The anatomy of a DQG certificate for triplet OF⁺, (8e, 6o)

The bond length is set to 1.21 Å. H is the Coulomb Hamiltonian of 8 electrons in the 6 natural orbitals of a ³A₂ CASSCF/cc-pVTZ solution, with 4 inner orbitals (4 a₁) kept full. This finite model is defined by its integrals in double precision, and its lower bounds say nothing about the continuum.

Orbitals (C2v labels; main atomic weights):
1 (b₁), 2 (b₂): π; F 2p 78%, O 2p 21%
3 (a₁): σ; F 2p 55%, O 2p 42%
4 (b₁), 5 (b₂): π*; O 2p 77%, F 2p 22%
6 (a₁): σ*; O 2p 44%, F 2p 35%

The determinant Φ with occupations |222110⟩ and unpaired spins up lies at −173.7333 hartree. E is H's lowest triplet eigenvalue, in millihartree (mEh) from there, and −E will be called the correlation energy. Which spin and symmetry blocks of the D, Q and G conditions carry the lower bound, and which squares hold its slack?

Energy bounds are rounded outwards (lower ones down, upper ones up). The gaps and percentages that follow come from the printed numbers, except the channels' shares in Φ and Ψ, which are rounded to add up to 100%.

⟨H⟩ is linear in the one- and two-electron density matrices (the moments), so its minimum under conditions that every state obeys is a lower bound, here certified in interval arithmetic. The minimizing moments are called the optimum. With annihilators a, occupations n = a†a and their total N, ⟨B†B⟩ ≥ 0 for any linear combination B of monomials aa (D), a†a† (Q) or a†a (G). For aaa (T1) or a†aa (T2), the three-electron terms cancel in ⟨B†B + BB†⟩ ≥ 0. T2′ is ⟨B†B + CC†⟩ ≥ 0, where C is of type a†aa and B adds single annihilators to it. The moments are averaged over the triplet (Φ's and Ψ's below, too), and obey the sum rules ⟨S²⟩ = 2 and ⟨X(N − 8)⟩ = 0 for X = 1 or a†a. So the 8 electrons form 9 singlet and 19 triplet pairs, and the 4 holes 2 and 4. The singlet operators are P(p,q) = (a_p↑a_q↓ + a_q↑a_p↓)/√2, P(p,p) = a_p↑a_p↓ and C(p,q) = (a†_p↑a_q↑ + a†_p↓a_q↓)/√2, and the triplets are represented by R(p,q) = a_p↑a_q↑ and M(p,q) = a†_p↑a_q↓. Each condition thus splits into a singlet and a triplet channel, which are matrices with a row for each operator.

Full CI (28 ³A₂ functions) gives a state Ψ with the leading weights |222110⟩ 0.948, |121211⟩ 0.013, |211121⟩ 0.013, |220112⟩ 0.012, |112220⟩ 0.0088, |111221⟩ 0.0015 and occupations 1.975, 1.975, 1.946, 1.024, 1.024, 0.056. Ψ proves E ≤ −100.403 and is numerically exact, so a lower bound's gap to that is its own slack. DQG gives E ≥ −108.62 in 0.07 s, a gap of 8.217 mEh, or 8.2% of the correlation energy.

The multipliers found write H − L = Σ w B†B, with L the bound and w ≥ 0 in mEh, up to the sum rules and the spin average. So in Φ the squares add up to −L = 108.62 mEh. These are the largest, with the leading terms of each normalized B (all such details are uncertified).
block | terms of B that annihilate Φ | its other terms | w | ⟨B†B⟩ in Φ | product
G singlet A₁ | 0.74 C(3,6) + 0.38 C(1,4) + 0.38 C(2,5) + … | 0.19 C(4,4) + 0.19 C(5,5) + 0.16 C(4,1) + 0.16 C(5,2) + 0.15 C(6,3) + … | 1702 | 0.050 | 85.1
G triplet A₁ | 0.89 M(3,6) − 0.28 M(6,6) − 0.27 M(3,3) + … | −0.11 M(6,3) − 0.05 M(4,1) − 0.05 M(5,2) − 0.02 M(4,4) − 0.02 M(5,5) | 220 | 0.015 | 3.30
Q singlet A₁ | 0.93 P†(3,3) − 0.22 P†(4,4) − 0.22 P†(5,5) + … | 0.11 P†(6,6) | 246 | 0.012 | 2.95
Q singlet A₁ | 0.61 P†(1,1) + 0.61 P†(2,2) − 0.30 P†(1,4) + … | 0.07 P†(6,6) | 603 | 0.0042 | 2.53
That is 86% of the sum.

In Ψ they add up to the gap, and the bound would be exact if every B annihilated Ψ. These are the largest there.
block | terms of B that annihilate Φ | its other terms | w | ⟨B†B⟩ in Ψ | product
G singlet A₁ | 0.74 C(3,6) + 0.38 C(1,4) + 0.38 C(2,5) + … | 0.19 C(4,4) + 0.19 C(5,5) + 0.16 C(4,1) + 0.16 C(5,2) + 0.15 C(6,3) + … | 1702 | 0.0016 | 2.72
G triplet A₁ | 0.89 M(3,6) − 0.28 M(6,6) − 0.27 M(3,3) + … | −0.11 M(6,3) − 0.05 M(4,1) − 0.05 M(5,2) − 0.02 M(4,4) − 0.02 M(5,5) | 220 | 0.0024 | 0.528
Q triplet A₁ | 0.99 R†(3,6) + … | none above 0.01 | 757 | 0.00061 | 0.462
D singlet A₁ | 0.92 P(6,6) + 0.27 P(4,4) + 0.27 P(5,5) + … | 0.12 P(3,3) + 0.03 P(1,1) + 0.03 P(2,2) + … | 102 | 0.0044 | 0.449
That is 51% of the sum.

Each channel's share of those two sums, over all its squares before rounding, and the bound without it:
channel | rows | in Φ | in Ψ | E ≥ without it | factor on the gap
D singlet | 21 | 2% | 6% | −110.27 | ×1.20
D triplet | 15 | < 1% | < 1% | −108.62 | ×1.00
Q singlet | 21 | 11% | 24% | −151.3 | ×6.19
Q triplet | 15 | 4% | 13% | −114.46 | ×1.71
G singlet | 36 | 79% | 49% | −433 | ×40.5
G triplet | 36 | 4% | 8% | −108.94 | ×1.04

Without the G singlet, the optimum violates G, for example on orbitals 4 [π*] and 6 [σ*]. For B = a†₄↑a₆↑, B†B = (1−n₄↑)n₆↑ = n₆↑ − n₄↑n₆↑ has the mean 0.010 in Ψ, but −0.081 in that optimum.

Without the Q singlet, the optimum violates Q, for example on orbitals 1 [π] and 4 [π*]. Take B₁ = a†₄↑a†₄↓ and B₂ = a†₁↑a†₁↓.
rounded mean of | Ψ | optimum
B₁†B₁ = (1−n₄↑)(1−n₄↓) = 1 − n₄↑ − n₄↓ + n₄↑n₄↓ | 0.000 | −0.009
B₂†B₂ = (1−n₁↑)(1−n₁↓) = 1 − n₁↑ − n₁↓ + n₁↑n₁↓ | 0.000 | −0.011
B₁†B₂ = a₄↓a₄↑a†₁↑a†₁↓ = a†₁↑a†₁↓a₄↓a₄↑ | 0.000 | −0.106
The last column's −0.011 for B₂ is already impossible, and the cross term makes it worse. For B = B₁ + B₂, ⟨B†B⟩ = −0.009 − 0.011 − 2×0.106 = −0.232, against 0.000 in Ψ.

Without the Q triplet, the optimum violates Q, for example on orbitals 3 [σ] and 6 [σ*]. For B = a†₃↑a†₆↑, B†B = (1−n₃↑)(1−n₆↑) = 1 − n₃↑ − n₆↑ + n₃↑n₆↑ has the mean 0.001 in Ψ, but −0.008 in that optimum.

Without the D singlet, the optimum violates D, for example on orbitals 4 [π*] and 6 [σ*]. Take B₁ = a₄↓a₄↑ and B₂ = a₆↓a₆↑.
rounded mean of | Ψ | optimum
B₁†B₁ = n₄↑n₄↓ | 0.024 | 0.027
B₂†B₂ = n₆↑n₆↓ | 0.013 | 0.019
B₁†B₂ = a†₄↑a†₄↓a₆↓a₆↑ | 0.000 | −0.034
In the last column the cross term's size exceeds the Cauchy–Schwarz limit √(0.027×0.019) = 0.023. For B = B₁ + B₂, ⟨B†B⟩ = 0.027 + 0.019 − 2×0.034 = −0.022, against 0.037 in Ψ.

Without the G triplet, the optimum violates G, for example on orbitals 1 [π], 3 [σ], 4 [π*] and 6 [σ*]. Take B₁ = a†₆↑a₁↓, B₂ = a†₄↑a₃↓ and B₃ = a†₁↑a₆↓.
rounded mean of | Ψ | optimum
B₁†B₁ = n₁↓(1−n₆↑) = n₁↓ − n₁↓n₆↑ | 0.9644 | 0.9588
B₂†B₂ = n₃↓(1−n₄↑) = n₃↓ − n₃↓n₄↑ | 0.4780 | 0.4775
B₃†B₃ = (1−n₁↑)n₆↓ = n₆↓ − n₁↑n₆↓ | 0.0050 | 0.0071
B₁†B₂ = a†₁↓a₆↑a†₄↑a₃↓ = −a†₁↓a†₄↑a₆↑a₃↓ | 0.0010 | 0.0014
B₁†B₃ = a†₁↓a₆↑a†₁↑a₆↓ = −a†₁↑a†₁↓a₆↓a₆↑ | 0.0194 | 0.0337
B₂†B₃ = a†₃↓a₄↑a†₁↑a₆↓ = −a†₁↑a†₃↓a₆↓a₄↑ | 0.0438 | 0.0550
For B = B₁ + 3B₂ − 24B₃, the last column gives ⟨B†B⟩ = 0.9588 + 9×0.4775 + 576×0.0071 + 6×0.0014 − 48×0.0337 − 144×0.0550 = −0.1833, against 0.9140 in Ψ.

Dropping a single symmetry block of G gives these lower bounds, and factors on the gap.
symmetry | rows | singlet | triplet
A₁ | 12 | −408 (×37.4) | −108.89 (×1.03)
A₂ | 8 | −109.09 (×1.06) | −108.62 (×1.00)
B₁ | 8 | −111.64 (×1.37) | −108.68 (×1.01)
B₂ | 8 | −111.64 (×1.37) | −108.68 (×1.01)

Adding three-index channels to DQG, one at a time:
added | rows | E ≥ | gap closed | seconds
T1 doublet | 70 | −106.32 | 28% | 0.1
T1 quartet | 20 | −108.56 | 0.7% | 0.09
T2′ doublet | 222 | −101.938 | 81% | 0.3
T2′ quartet | 90 | −106.67 | 24% | 0.1
all four | 402 | −101.936 | 81% | 0.4